Completing the square for a Hulthén potential with exponential terms

(a) A particle in three dimensions has H = −∇² + V with V = −4/(e^r − 1) − 2e^(−2r) (ħ²/2m = 1). E₀ is its lowest energy. Bound E₀ from below by factorizing H, and from above by a trial state.
(b) As in (a), with V = −10/(e^r − 1) − 2e^(−2r).
(c) As in (a), with V = −16/(e^r − 1) − 2e^(−2r).

Bounds are rounded outwards (lower ones down, upper ones up). Gaps, and the percentages by which bounds miss, come from the rounded numbers as printed.

(a) The ground state has no node, so work among s states. On u = rψ, with u(0) = 0, H acts as −u″ + Vu. Put z = 1 − e^(−r) ∈ (0, 1), so that z′ = 1 − z and V = −4/z + 2 + 4z − 2z².

For real W(r), integrating ‖u′ + Wu‖² by parts gives H = A†A + U, with A = d/dr + W and U = V + W′ − W² (it is enough to treat u that vanish near r = 0). As A†A ≥ 0, E₀ ≥ inf U, and a number lies under U if the difference can be written with no negative term.

With W = a/z + b, U = −(a² + a)/z² + (−2ab + a − 4)/z + 2 − b² + 4z − 2z², and inf U is largest near a = −1.00 and b = 2.68. For W = 8/3 − 1/z,
  W′ = 1/z² − 1/z and W² = 1/z² − 16/(3z) + 64/9
  U = 1/(3z) − 46/9 + 4z − 2z²
  z(U + 109/36) = 1/3 − 25z/12 + 4z² − 2z³ = (z − 3/8)²(113/48 − 2z) + (7/48)(z − 1/8)² ≥ 0
so E₀ ≥ −109/36 > −3.0278.

Upper bound. The mean energy of any trial state is at least E₀. The state u = z e^(−ar) has ⟨zⁿ⁺¹⟩/⟨zⁿ⟩ = (n + 3)/(2a + n + 3), and kinetic energy a(a + 1). So ⟨H⟩ = a(a + 1) − 4(a + 1) + 2 + 12/(2a + 3) − 12/((a + 2)(2a + 3)), which has a minimum near a = 1.65, and a = 5/3 gives E₀ ≤ 40/9 − 32/3 + 2 + 36/19 − 108/209 = −5350/1881 < −2.8442.

So −3.0278 ≤ E₀ ≤ −2.8442, a gap of 6.5% of the binding energy. Numerically (uncertified) E₀ ≈ −2.84602. On the same scale the lower bound misses it by 6.4%, and the upper by 0.064%. In the numerical state, ⟨A†A⟩ makes up 1% of E₀ + 109/36 and ⟨U + 109/36⟩ the other 99%.

(b) Put z = 1 − e^(−r) ∈ (0, 1), so that z′ = 1 − z and V = −10/z + 8 + 4z − 2z².

With W = a/z + b, U = −(a² + a)/z² + (−2ab + a − 10)/z + 8 − b² + 4z − 2z², and inf U is largest near a = −1.00 and b = 5.55. For W = 89/16 − 1/z,
  W′ = 1/z² − 1/z and W² = 1/z² − 89/(8z) + 7921/256
  U = 1/(8z) − 5873/256 + 4z − 2z²
  z(U + 27653/1280) = 1/8 − 107z/80 + 4z² − 2z³ = (z − 1/5)²(997/320 − 2z) + (27/320)(z − 1/15)² ≥ 0
so E₀ ≥ −27653/1280 > −21.6040.

Upper bound. The state u = z e^(−ar) has ⟨zⁿ⁺¹⟩/⟨zⁿ⟩ = (n + 3)/(2a + n + 3), and kinetic energy a(a + 1). So ⟨H⟩ = a(a + 1) − 10(a + 1) + 8 + 12/(2a + 3) − 12/((a + 2)(2a + 3)), which has a minimum near a = 4.56, and a = 23/5 gives E₀ ≤ 644/25 − 56 + 8 + 60/61 − 100/671 < −21.4054.

So −21.6040 ≤ E₀ ≤ −21.4054, a gap of 0.93% of the binding energy. Numerically (uncertified) E₀ ≈ −21.40777. On the same scale the lower bound misses it by 0.92%, and the upper by 0.011%. In the numerical state, ⟨A†A⟩ makes up under 1% of E₀ + 27653/1280 and ⟨U + 27653/1280⟩ the rest.

(c) Put z = 1 − e^(−r) ∈ (0, 1), so that z′ = 1 − z and V = −16/z + 14 + 4z − 2z².

With W = a/z + b, U = −(a² + a)/z² + (−2ab + a − 16)/z + 14 − b² + 4z − 2z², and inf U is largest near a = −1.00 and b = 8.52. For W = 213/25 − 1/z,
  W′ = 1/z² − 1/z and W² = 1/z² − 426/(25z) + 45369/625
  U = 1/(25z) − 36619/625 + 4z − 2z²
  z(U + 2891/50) = 1/25 − 963z/1250 + 4z² − 2z³ = (z − 1/10)²(5039/1500 − 2z) + (361/1500)(z − 31/190)² ≥ 0
so E₀ ≥ −2891/50 = −57.82.

Upper bound. The state u = z e^(−ar) has ⟨zⁿ⁺¹⟩/⟨zⁿ⟩ = (n + 3)/(2a + n + 3), and kinetic energy a(a + 1). So ⟨H⟩ = a(a + 1) − 16(a + 1) + 14 + 12/(2a + 3) − 12/((a + 2)(2a + 3)), which has a minimum near a = 7.53, and a = 15/2 gives E₀ ≤ 255/4 − 136 + 14 + 2/3 − 4/57 = −13145/228 < −57.6535.

So −57.8200 ≤ E₀ ≤ −57.6535, a gap of 0.29% of the binding energy. Numerically (uncertified) E₀ ≈ −57.65455. On the same scale the lower bound misses it by 0.29%, and the upper by 0.0018%. In the numerical state, ⟨A†A⟩ makes up under 1% of E₀ + 2891/50 and ⟨U + 2891/50⟩ the rest.